Moment hierarchy for the spin-1/2 XYZ model on a four-coordinated tetragonal net, J = (1, 0.5), η = 0.5, Δ = 0.2

Spins 1/2 with Pauli matrices X, Y, Z sit on an infinite four-coordinated tetragonal net. Its 3D cell has eight sites (A1 to A8), and A8(0,−1,0) is A8 shifted by (0,−1,0) cells. Each cell's 16 bonds form two symmetry classes:
class 1, J₁ = 1: A1–A2, A1–A8(0,−1,0), A2–A6(−1,−1,−1), A3–A4(0,0,1), A3–A7, A4–A5, A5–A7(1,0,0), A6–A8 (making chains)
class 2, J₂ = 0.5: A1–A3, A1–A5, A2–A4, A2–A7(0,−1,−1), A3–A6, A4–A8(0,−1,−1), A5–A6, A7–A8 (making squares)
H = Σ J (XᵢXⱼ + η YᵢYⱼ + Δ ZᵢZⱼ) counts each bond once, with η = 0.5 and Δ = 0.2. Bound the ground-state energy per site, e.

Bounds and proved ranges are rounded outwards (lower ends down, upper ends up). Gaps and percentages come from the printed numbers.

Let x₁, x₂ be the means of ⟨XX⟩ over each class, y₁, y₂ those of ⟨YY⟩ over each class and z₁, z₂ those of ⟨ZZ⟩ over each class. Then e = x₁ + 0.5 x₂ + 0.5 y₁ + 0.25 y₂ + 0.2 z₁ + 0.1 z₂. One bond splits into blocks with ZZ = −1 and 1, with levels −1.7, 1.3, −0.3, 0.7 in class 1; −0.85, 0.65, −0.15, 0.35 in class 2. Term by term, e ≥ −1.7 − 0.85 = −2.5500.

Any state bounds e from above. These repeat a unit along the given cell vectors, perhaps with commuting or disjoint gates on top, so that interval arithmetic can evaluate them on the infinite lattice.
optimized unit | repeated by | e ≤
eight unentangled spins | (1,0,0) (0,1,0) (0,0,1) | −1.5 + 10⁻⁶
eight spins with 16 commuting gates exp(−iθSᶻSᶻ), one a bond, in local axes | (1,0,0) (0,1,0) (0,0,1) | −1.5712
one 16-site cluster | (1,1,2) (1,0,0) (0,1,0) | −1.5563
one 16-site cluster joined by four 4-site gates | (1,1,2) (1,0,0) (0,1,0) | −1.5700

The matrix ⟨P†Q⟩ over any list of operators is positive semidefinite in every state. A ground state averaged over symmetries keeps its energy, so entries can be equated under translations and 16 point operations, and many vanish or coincide by spin symmetries and time reversal. Optimizing over the remaining entries, or moments, is a semidefinite program, whose dual certificate is verified in interval arithmetic. The list is centred on A1, with 1 included, and reach is the sum of an operator's sites' distances from the centre, in bonds. For example, with A1, A2, A3, A8(0,−1,0) as sites 0 to 3, the matrix's real part includes
P \ Q | X₀ | X₁ | X₂ | iZ₀Y₂ | iZ₀Y₃
X₀ | 1 | x₁ | x₂ | y₂ | y₁
X₁ | x₁ | 1 | ⟨X₁X₂⟩ | 0 | 0
X₂ | x₂ | ⟨X₁X₂⟩ | 1 | −z₂ | 0
iZ₀Y₂ | y₂ | 0 | −z₂ | 1 | ⟨Y₂Y₃⟩
iZ₀Y₃ | y₁ | 0 | 0 | ⟨Y₂Y₃⟩ | 1

rung | operators added (how many) | moments | e ≥ | relative gap to −1.5712 | seconds
1 | X, Y, Z to reach 1 (15); H's own bond strings to reach 1 (12) | 18 | −1.6500 | 5.0% | <0.1
2 | X, Y, Z to reach 2 (42); H's own bond strings to reach 3 (48) | 318 | −1.6500 | 5.0% | <0.1
3 | other Pauli strings on bonds to reach 1 (24) | 318 | −1.6030 | 2.0% | <0.1
4 | products of spins two steps apart to reach 2 (135) | 1128 | −1.5872 | 1.0% | 0.5
5 | three-spin products to reach 2 (162) | 1128 | −1.5807 | 0.60% | 0.6
6 | other Pauli strings on bonds to reach 3 (96); three-spin products to reach 4 (567) | 3768 | −1.5764 | 0.33% | 18
Three-spin products live on connected triples.

Starting from rung 5's −1.5807, each group of operators is either dropped or extended by one shell, and the extensions' gains were used to choose rung 6:
operators | e ≥ if dropped | next reach (how many) | moments | e ≥ if extended
X, Y, Z | −1.5807 | 3 (96) | 2061 | −1.5798
H's own bond strings | −1.5820 | 5 (120) | 2733 | −1.5778
other Pauli strings on bonds | −1.5807 | 3 (96) | 1863 | −1.5795
products of spins two steps apart | −1.5885 | not run | – | –
three-spin products | −1.5872 | 3 (486) | 1863 | −1.5766
Dropping products of spins two steps apart costs most, 0.0078 or 82% of that rung's gap. Of the extensions that were run, that of three-spin products gains most, 0.0041 or 43% of that rung's gap. Adding other Pauli strings on bonds gained 0.047 at first, but none of that is lost by dropping them now.

Rung 6 raises the −2.5500 found by hand to −1.5764, with a separate certificate that isn't printed. So −1.5764 ≤ e ≤ −1.5712, which is 0.0712 to 0.0764 below the unentangled state's −1.5. Diagonalizing 16 sites with periods (1,1,0) (1,0,1) (0,1,1) gives an uncertified −1.5754. Minimizing and maximizing a mean under rung 5 and e ≤ −1.5712 bounds it too.
symmetry-averaged mean | rung 6, uncertified | best trial state | proved range
x₁ | −0.954 | −0.963 | −0.979 to −0.904
x₂ | −0.926 | −0.940 | −0.966 to −0.843
y₁ | −0.191 | −0.165 | not run
y₂ | −0.083 | −0.065 | not run
z₁ | −0.180 | −0.165 | not run
z₂ | −0.072 | −0.065 | −0.149 to −0.012
XX on A1–A6 (2 steps) | 0.919 | not run | 0.826 to 0.964
XX on A1–A4 (2 steps) | 0.920 | not run | 0.833 to 0.963
XX on A1–A8 (3 steps) | −0.920 | not run | −0.980 to −0.796
XX on A1–A3(1,0,0) (3 steps) | −0.920 | not run | not run
XX on A1–A6(−1,−1,0) (4 steps) | 0.926 | not run | not run

At other values of Δ, rung 5 and a state with commuting gates, its repeating unit and angles chosen afresh for each row, give these bounds, beside some of the rung's uncertified means:
Δ | e ≥ | e ≤ | relative gap | z₁ | z₂ | XX on A1–A6
−0.4 | −1.5017 | −1.5014 | 0.020% | −0.03 | −0.01 | 1.00
−0.2 | −1.5148 | −1.5134 | 0.093% | −0.08 | −0.03 | 0.98
0 | −1.5409 | −1.5369 | 0.26% | −0.14 | −0.05 | 0.96
0.4 | −1.6361 | −1.6155 | 1.3% | −0.26 | −0.11 | 0.85
0.6 | −1.7104 | −1.6688 | 2.5% | −0.35 | −0.16 | 0.76
1 | −1.9530 | −1.7974 | 8.7% | −0.63 | −0.45 | 0.39